Li₃H⁹⁺ as a square: a lower bound from the local energy, built term by term

An electron moves around these fixed nuclei, with positions (x, y, z) in bohr:
  1: charge 1 at (0.66, 0.66, 0)
  2: charge 3 at (−0.34, 0.66, 0)
  3: charge 3 at (−0.34, −0.34, 0)
  4: charge 3 at (0.66, −0.34, 0)
E is the ground-state energy. In atomic units, without the constant repulsion between the nuclei, H = −∇²/2 + V, where V is the sum over the nuclei of −(charge)/(distance from the nucleus). Write Δ for ∇².
A variational calculation with many Gaussians gives E ≈ −12.123 (computed). The task is to prove a lower bound without a basis set.

Terms that are alike share a coefficient, and are written as sums:
  Σ is over all the nuclei
  Σ_A is over nucleus 1
  Σ_B is over nuclei 2 and 4
  Σ_C is over nucleus 3
  Σ_K is over the pairs (1, 2) and (1, 4), 1.0 apart
  Σ_L is over the pairs (2, 3) and (4, 3), 1.0 apart
  Σ_M is over the pair (1, 3), 1.4 apart
  Σ_N is over the pair (2, 4), 1.4 apart
  Σ_T is over the triples (1, 2, 3) and (1, 4, 3)
Inside a sum, a, b and d are the electron's distances from the first, second and third nucleus. So |∇a| = 1 and Δa = 2/a, and c = ∇a·∇b is the cosine of the angle between the directions to the two nuclei. Also r² = x² + y² + z².

The local energy of φ = exp(−S) is
  W = Hφ/φ = V + ΔS/2 − |∇S|²/2.
For any state ψ, integration by parts gives ⟨ψ|H − W|ψ⟩ = ∫|∇ψ − ψ∇φ/φ|²/2 ≥ 0, so E ≥ inf W (Barta's inequality). Here S must be finite inside the region. It may have cusps, but no kink across a surface, which would add a delta function to W. W is concave in the coefficients of S, so optimizing them is a convex problem with one constraint for each configuration, and only a few constraints are active. Adding a multiple of f to S changes W at the rate Δf/2 − ∇S·∇f. It can raise the best bound by at most its coefficient times the sum of these rates, weighted by the active constraints' Lagrange multipliers. Limits are for ε → 0⁺. Where W diverges, the constraint is that its leading coefficient is not negative, and the rates are those of that coefficient. The rates use the printed coefficients. Multipliers and optimized values are only computed. The multipliers add up to 1, apart from those where W diverges, and negligible ones are left out. “Proved” means that W ≥ the bound was verified for all configurations by interval arithmetic on boxes, with 1/r as a coordinate far away, and with each pole bounded through its coefficient. Proved bounds are rounded down, and the gaps and their percentages come from the bounds and E as printed.

Start with S = α Σ_A(a) + β Σ_B(a) + γ Σ_C(a), a product of orbitals on all the nuclei. W's poles at the nuclei must not be negative, so α ≥ 1, β ≥ 3 and γ ≥ 3. But far away all the ∇a are parallel, so |∇S|² tends to at least 100, and the best bound is only −50. S needs each cusp only near its own nucleus.

Each new term comes from a scan of simple ones, with additive constants sized from the variational calculation. Every candidate in turn is added, with all the coefficients roughly optimized, and one is picked by how close its bound comes to the computed E, with a penalty for a long formula. The other candidates shown are sampled afterwards, favouring those that gain, but leaving out any that beat it or nearly tie. Pairs of the candidates shown are tried too, though some may be skipped. A pair is kept only if it looks clearly better than those tried that include the term picked and have no tiny coefficient. The search also tries dropping a term that it added earlier, or changing any additive constant in it. These tries are reported only when they are adopted.

Round 1. About 300 candidates are tried for a term δf, including these:
  f = ln(Σ(1/(1 + a²))), for which, with m for the sum, ∇m = Σ((−2a/(1 + a²)²)∇a), Δm = Σ(8a²/(1 + a²)³ − 6/(1 + a²)²) and Δf = Δm/m − |∇m|²/m².
  f = ln(0.1 Σ_A(exp(−2.5a)) + Σ_B(exp(−2.5a)) + Σ_C(exp(−2.5a))).
  f = Σ_B(√(0.5 + a²)), Δf = Σ_B(3/√(0.5 + a²) − a²/((0.5 + a²)√(0.5 + a²))).
  f = Σ_M(1/(a + b)), Δf = Σ_M(−2/(a(a + b)²) − 2/(b(a + b)²) + 4(1 + c)/(a + b)³).
  f = ln(Σ(1/(0.5 + a²))), for which, with m for the sum, ∇m = Σ((−2a/(0.5 + a²)²)∇a), Δm = Σ(8a²/(0.5 + a²)³ − 6/(0.5 + a²)²) and Δf = Δm/m − |∇m|²/m².
With all the coefficients optimized again:
  f | best δ | bound
  ln(Σ(1/(1 + a²))) | no gain (meaning under about 1% of what is left to gain)
  ln(0.1 Σ_A(exp(−2.5a)) + Σ_B(exp(−2.5a)) + Σ_C(exp(−2.5a))) | −1.2 | −12.6
  Σ_B(√(0.5 + a²)) | −9.7 | −17.7
  Σ_M(1/(a + b)) | −1.8 | −37.4
  ln(Σ(1/(0.5 + a²))) | no gain
Keep ln(0.1 Σ_A(exp(−2.5a)) + Σ_B(exp(−2.5a)) + Σ_C(exp(−2.5a))), so that S = α Σ_A(a) + β Σ_B(a) + γ Σ_C(a) + δ ln(0.1 Σ_A(exp(−2.5a)) + Σ_B(exp(−2.5a)) + Σ_C(exp(−2.5a))).
With δ = −1.25, γ = 0.45, β = 0.26 and α = 0.09, E ≥ −12.66 is proved, which leaves a gap of 0.54 to the computed E.
At the optimum, the active constraints are:
  (1) (0.03, 0.02, 0.31), 0.60 from nucleus 3: multiplier 0.68
  (2) (−0.48, −0.48, 0), 0.20 from nucleus 3: multiplier 0.24
  (3) (0.78, −0.4, 0), 0.13 from nucleus 4: multiplier 0.08

Round 2. About 290 candidates are tried for a term ηf, including these:
  f = Σ_M((a − b)⁴), Δf = Σ_M(8(a − b)³/a − 8(a − b)³/b + 24(1 − c)(a − b)²).
  f = Σ_K((a − b)²/(a + b)²), Δf = Σ_K(4(a − b)/(a(a + b)²) − 4(a − b)/(b(a + b)²) + 4(1 − c)/(a + b)² − 4(a − b)²/(a(a + b)³) − 4(a − b)²/(b(a + b)³) + 12(1 + c)(a − b)²/(a + b)⁴).
  f = Σ_L(a/(a + b)), Δf = Σ_L(2/(a(a + b)) − 2(2 + c)/(a + b)² − 2a/(b(a + b)²) + 4a(1 + c)/(a + b)³).
  f = Σ_N(ln(0.5 + (a − b)²)), Δf = Σ_N(4(a − b)/(a(0.5 + (a − b)²)) − 4(a − b)/(b(0.5 + (a − b)²)) + 4(1 − c)/(0.5 + (a − b)²) + 8(a − b)²(c − 1)/(0.5 + (a − b)²)²).
  f = ln(Σ(1/(2 + a)²)), for which, with m for the sum, ∇m = Σ((−2/(2 + a)³)∇a), Δm = Σ(6/(2 + a)⁴ − 4/(a(2 + a)³)) and Δf = Δm/m − |∇m|²/m².
  f = ln(Σ_A(exp(−6a)) + 5 Σ_B(exp(−6a)) + Σ_C(exp(−6a))).
With all the coefficients optimized again:
  f | rates at (1), (2), (3) | weighted sum | best η | bound
  Σ_M((a − b)⁴) | 2.6, −50, 0.029 | −10 | −0.0094 | −12.59
  Σ_K((a − b)²/(a + b)²) | 0.96, 0.15, −3.7 | 0.39 | no gain
  Σ_L(a/(a + b)) | 0.65, −0.47, 1.9 | 0.48 | 0.11 | −12.62
  Σ_N(ln(0.5 + (a − b)²)) | 6.3, 3.0, −7.5 | 4.4 | 0.036 | −12.51
  ln(Σ(1/(2 + a)²)) | −0.10, 0.66, −0.34 | 0.063 | 0.64 | −12.63
  ln(Σ_A(exp(−6a)) + 5 Σ_B(exp(−6a)) + Σ_C(exp(−6a))) | 11, −5.6, −20 | 4.5 | 0.031 | −12.54
Keep Σ_N(ln(0.5 + (a − b)²)), so that S = α Σ_A(a) + β Σ_B(a) + γ Σ_C(a) + δ ln(0.1 Σ_A(exp(−2.5a)) + Σ_B(exp(−2.5a)) + Σ_C(exp(−2.5a))) + η Σ_N(ln(0.5 + (a − b)²)).
With η = 0.036, δ = −1.27, γ = 0.37, β = 0.27 and α = 0.04, E ≥ −12.53 is proved, which leaves a gap of 0.41.
At the optimum, the active constraints are:
  (1) (−0.12, −0.6, 0), 0.34 from nucleus 3: multiplier 0.4
  (2) (0.05, −0.16, 0.29), 0.52 from nucleus 3: multiplier 0.37
  (3) (0.36, 0.48, 0), 0.35 from nucleus 1: multiplier 0.09
  (4) (0.78, −0.4, 0), 0.13 from nucleus 4: multiplier 0.08
  (5) (−0.46, −0.46, 0), 0.17 from nucleus 3: multiplier 0.06

Round 3. About 290 candidates are tried for a term ζf, including these:
  f = Σ_L(1/(a + b)), Δf = Σ_L(−2/(a(a + b)²) − 2/(b(a + b)²) + 4(1 + c)/(a + b)³).
  f = Σ_L(ln(0.5 + (a − b)²)), Δf = Σ_L(4(a − b)/(a(0.5 + (a − b)²)) − 4(a − b)/(b(0.5 + (a − b)²)) + 4(1 − c)/(0.5 + (a − b)²) + 8(a − b)²(c − 1)/(0.5 + (a − b)²)²).
  f = Σ_L(a/(0.5 + b)), Δf = Σ_L(2/(a(0.5 + b)) − 2a/(b(0.5 + b)²) − 2c/(0.5 + b)² + 2a/(0.5 + b)³).
  f = ln(Σ_A(exp(−1.5a)) + Σ_B(exp(−1.5a)) + 5 Σ_C(exp(−1.5a))).
With all the coefficients optimized again:
  f | rates at (1), (2), (3), (4), (5) | weighted sum | best ζ | bound
  Σ_L(1/(a + b)) | 1.5, 0.18, 1.2, 2.6, 3.4 | 1.2 | 0.070 | −12.444
  Σ_L(ln(0.5 + (a − b)²)) | −0.56, 6.2, 0.16, −8.5, −11 | 0.74 | 0.015 | −12.504
  Σ_L(a/(0.5 + b)) | 1.1, 2.8, 1.1, 1.7, −12 | 0.99 | 0.015 | −12.502
  ln(Σ_A(exp(−1.5a)) + Σ_B(exp(−1.5a)) + 5 Σ_C(exp(−1.5a))) | 0.12, −0.086, −0.43, 0.46, −2.3 | −0.12 | −0.93 | −12.438
Keep ln(Σ_A(exp(−1.5a)) + Σ_B(exp(−1.5a)) + 5 Σ_C(exp(−1.5a))), so that S = α Σ_A(a) + β Σ_B(a) + γ Σ_C(a) + δ ln(0.1 Σ_A(exp(−2.5a)) + Σ_B(exp(−2.5a)) + Σ_C(exp(−2.5a))) + η Σ_N(ln(0.5 + (a − b)²)) + ζ ln(Σ_A(exp(−1.5a)) + Σ_B(exp(−1.5a)) + 5 Σ_C(exp(−1.5a))).
With ζ = −0.9, η = 0.07, δ = −1.03, γ = −0.4, β = 0.4 and α = −0.23, E ≥ −12.45 is proved, which leaves a gap of 0.33.
At the optimum, the active constraints are:
  (1) (0.124, −0.225, 0.329), 0.58 from nucleus 3: multiplier 0.74
  (2) (0.86, −0.47, 0), 0.24 from nucleus 4: multiplier 0.19
  (3) (−0.39, −0.39, 0), 0.071 from nucleus 3: multiplier 0.05
  (4) (0.47, 0.18, 0), 0.52 from nucleus 1: multiplier 0.02

Round 4. About 280 candidates are tried for a term κf, including these:
  f = x²y²/(0.5 + r²)², Δf = 2x²/(0.5 + r²)² + 2y²/(0.5 + r²)² − 44x²y²/(0.5 + r²)³ + 24r²x²y²/(0.5 + r²)⁴.
  f = x²y²/(0.2 + r²)², Δf = 2x²/(0.2 + r²)² + 2y²/(0.2 + r²)² − 44x²y²/(0.2 + r²)³ + 24r²x²y²/(0.2 + r²)⁴.
  f = Σ_B(√(0.5 + a²)).
  f = Σ_B(√(0.2 + a²)), Δf = Σ_B(3/√(0.2 + a²) − a²/((0.2 + a²)√(0.2 + a²))).
One more from the sample is left out, because its weighted sum of rates is unreliable.
With all the coefficients optimized again:
  f | rates at (1), (2), (3), (4) | weighted sum | best κ | bound
  x²y²/(0.5 + r²)² | 0.087, −0.76, −0.91, −0.067 | −0.13 | −0.14 | −12.43
  x²y²/(0.2 + r²)² | 0.21, −0.95, −2.5, −0.44 | −0.16 | −0.036 | −12.43
  Σ_B(√(0.5 + a²)) | 1.1, −2.4, −2.8, 1.8 | 0.25 | 0.61 | −12.33
  Σ_B(√(0.2 + a²)) | 1.1, −2.4, −3.2, 1.9 | 0.24 | 0.35 | −12.37
Keep Σ_B(√(0.5 + a²)), so that S = α Σ_A(a) + β Σ_B(a) + γ Σ_C(a) + δ ln(0.1 Σ_A(exp(−2.5a)) + Σ_B(exp(−2.5a)) + Σ_C(exp(−2.5a))) + η Σ_N(ln(0.5 + (a − b)²)) + ζ ln(Σ_A(exp(−1.5a)) + Σ_B(exp(−1.5a)) + 5 Σ_C(exp(−1.5a))) + κ Σ_B(√(0.5 + a²)).
With κ = 0.6, ζ = −1.7, η = 0.08, δ = −0.88, γ = −1.17, β = 0.112 and α = −0.545, E ≥ −12.34 is proved, which leaves a gap of 0.22.
At the optimum, the active constraints are:
  (1) (−0.13, 0.25, 0.42), 0.62 from nucleus 2: multiplier 0.4
  (2) (−0.7, −0.2, 0), 0.39 from nucleus 3: multiplier 0.27
  (3) (0.37, 0.09, 0), 0.52 from nucleus 4: multiplier 0.23
  (4) (0.65, −0.45, 0), 0.11 from nucleus 4: multiplier 0.06
  (5) (−0.39, −0.39, 0), 0.071 from nucleus 3: multiplier 0.04

Round 5. About 280 candidates are tried for a term νf, including these:
  f = xy/(0.2 + r²), Δf = 8r²xy/(0.2 + r²)³ − 14xy/(0.2 + r²)².
  f = Σ_N(ln(0.2 + (a − b)²)), Δf = Σ_N(4(a − b)/(a(0.2 + (a − b)²)) − 4(a − b)/(b(0.2 + (a − b)²)) + 4(1 − c)/(0.2 + (a − b)²) + 8(a − b)²(c − 1)/(0.2 + (a − b)²)²).
  f = Σ_L(1/(0.2 + ab)), Δf = Σ_L(−2a/(b(0.2 + ab)²) − 2b/(a(0.2 + ab)²) − 2c/(0.2 + ab)² + 2a²/(0.2 + ab)³ + 2b²/(0.2 + ab)³ + 4abc/(0.2 + ab)³).
  f = ln(Σ(1/(2 + a)⁴)), for which, with m for the sum, ∇m = Σ((−4/(2 + a)⁵)∇a), Δm = Σ(20/(2 + a)⁶ − 8/(a(2 + a)⁵)) and Δf = Δm/m − |∇m|²/m².
  f = ln(30 Σ_A(exp(−4a)) + Σ_B(exp(−4a)) + Σ_C(exp(−4a))).
  f = Σ_L((a − b)³), Δf = Σ_L(−6a²/b + 30a + 6b²/a − 30b − 12ac + 12bc).
With all the coefficients optimized again:
  f | rates at (1), (2), (3), (4), (5) | weighted sum | best ν | bound
  xy/(0.2 + r²) | 0.42, −0.50, −2.8, 3.1, −4.4 | −0.60 | −0.012 | −12.330
  Σ_N(ln(0.2 + (a − b)²)) | −0.96, −6.1, 1.7, −11, 9.0 | −1.9 | −0.017 | −12.306
  Σ_L(1/(0.2 + ab)) | 5.90, 18.1, 1.96, −24.2, −187 | −1.2 | no gain
  ln(Σ(1/(2 + a)⁴)) | 0.92, 2.0, −0.86, −5.5, −11 | −0.060 | −0.064 | −12.331
  ln(30 Σ_A(exp(−4a)) + Σ_B(exp(−4a)) + Σ_C(exp(−4a))) | 0.98, 5.7, −9.8, −11, −35 | −2.4 | −0.025 | −12.305
  Σ_L((a − b)³) | 0.40, −1.7, −1.2, 7.5, −67 | −2.8 | −0.030 | −12.276
Keep Σ_L((a − b)³), so that S = α Σ_A(a) + β Σ_B(a) + γ Σ_C(a) + δ ln(0.1 Σ_A(exp(−2.5a)) + Σ_B(exp(−2.5a)) + Σ_C(exp(−2.5a))) + η Σ_N(ln(0.5 + (a − b)²)) + ζ ln(Σ_A(exp(−1.5a)) + Σ_B(exp(−1.5a)) + 5 Σ_C(exp(−1.5a))) + κ Σ_B(√(0.5 + a²)) + ν Σ_L((a − b)³).
With ν = −0.03, κ = 0.7, ζ = −2, η = 0.08, δ = −0.792, γ = −1.57, β = 0.2 and α = −0.723, E ≥ −12.281 is proved, which leaves a gap of 0.16.
At the optimum, the active constraints are:
  (1) (0.055, −0.271, 0.307), 0.51 from nucleus 3: multiplier 0.62
  (2) (−0.62, 0.93, 0.46), 0.60 from nucleus 2: multiplier 0.2
  (3) (0.14, 0.43, 0), 0.53 from nucleus 2: multiplier 0.11
  (4) (−0.42, 0.69, 0), 0.085 from nucleus 2: multiplier 0.05
  (5) (−0.36, −0.36, 0.02), 0.035 from nucleus 3: multiplier 0.02

Round 6. About 260 candidates are tried for a term τf, including these:
  f = ln(Σ_A(exp(−3a)) + 1.5 Σ_B(exp(−3a)) + Σ_C(exp(−3a))).
  f = ln(Σ_A(exp(−3a)) + 2 Σ_B(exp(−3a)) + Σ_C(exp(−3a))).
  f = Σ_N(ln(0.2 + (a − b)²)).
  f = Σ_T(ln(a² + b² + d²)).
  f = Σ_M(1/(a + b)).
  f = ln(Σ_A(exp(−4a)) + 1.5 Σ_B(exp(−4a)) + Σ_C(exp(−4a))).
With all the coefficients optimized again:
  f | rates at (1), (2), (3), (4), (5) | weighted sum | best τ | bound
  ln(Σ_A(exp(−3a)) + 1.5 Σ_B(exp(−3a)) + Σ_C(exp(−3a))) | 1.7, 7.4, −0.28, −21, −64 | 0.17 | 0.068 | −12.268
  ln(Σ_A(exp(−3a)) + 2 Σ_B(exp(−3a)) + Σ_C(exp(−3a))) | 1.60, 7.34, −0.130, −22.0, −60.7 | 0.13 | 0.077 | −12.269
  Σ_N(ln(0.2 + (a − b)²)) | −1.8, −1.2, 1.7, −14, 9.6 | −1.7 | −0.020 | −12.253
  Σ_T(ln(a² + b² + d²)) | 2.2, −8.2, 8.0, −6.4, −5.5 | 0.17 | no gain
  Σ_M(1/(a + b)) | 0.040, 0.82, −1.3, 1.0, −9.3 | −0.090 | −0.036 | −12.274
  ln(Σ_A(exp(−4a)) + 1.5 Σ_B(exp(−4a)) + Σ_C(exp(−4a))) | 3.6, 9.7, 1.0, −31, −95 | 0.83 | 0.029 | −12.262
Keep Σ_N(ln(0.2 + (a − b)²)), so that S = α Σ_A(a) + β Σ_B(a) + γ Σ_C(a) + δ ln(0.1 Σ_A(exp(−2.5a)) + Σ_B(exp(−2.5a)) + Σ_C(exp(−2.5a))) + η Σ_N(ln(0.5 + (a − b)²)) + ζ ln(Σ_A(exp(−1.5a)) + Σ_B(exp(−1.5a)) + 5 Σ_C(exp(−1.5a))) + κ Σ_B(√(0.5 + a²)) + ν Σ_L((a − b)³) + τ Σ_N(ln(0.2 + (a − b)²)).
With τ = −0.02, ν = −0.027, κ = 0.7, ζ = −2, η = 0.13, δ = −0.811, γ = −1.594, β = 0.187 and α = −0.737, E ≥ −12.257 is proved, which leaves a gap of 0.13.

In all, S = −0.737 Σ_A(a) + 0.187 Σ_B(a) − 1.594 Σ_C(a) − 0.811 ln(0.1 Σ_A(exp(−2.5a)) + Σ_B(exp(−2.5a)) + Σ_C(exp(−2.5a))) + 0.13 Σ_N(ln(0.5 + (a − b)²)) − 2 ln(Σ_A(exp(−1.5a)) + Σ_B(exp(−1.5a)) + 5 Σ_C(exp(−1.5a))) + 0.7 Σ_B(√(0.5 + a²)) − 0.027 Σ_L((a − b)³) − 0.02 Σ_N(ln(0.2 + (a − b)²))
gives E ≥ −12.257. The gap is 1.1% of the binding energy, −E.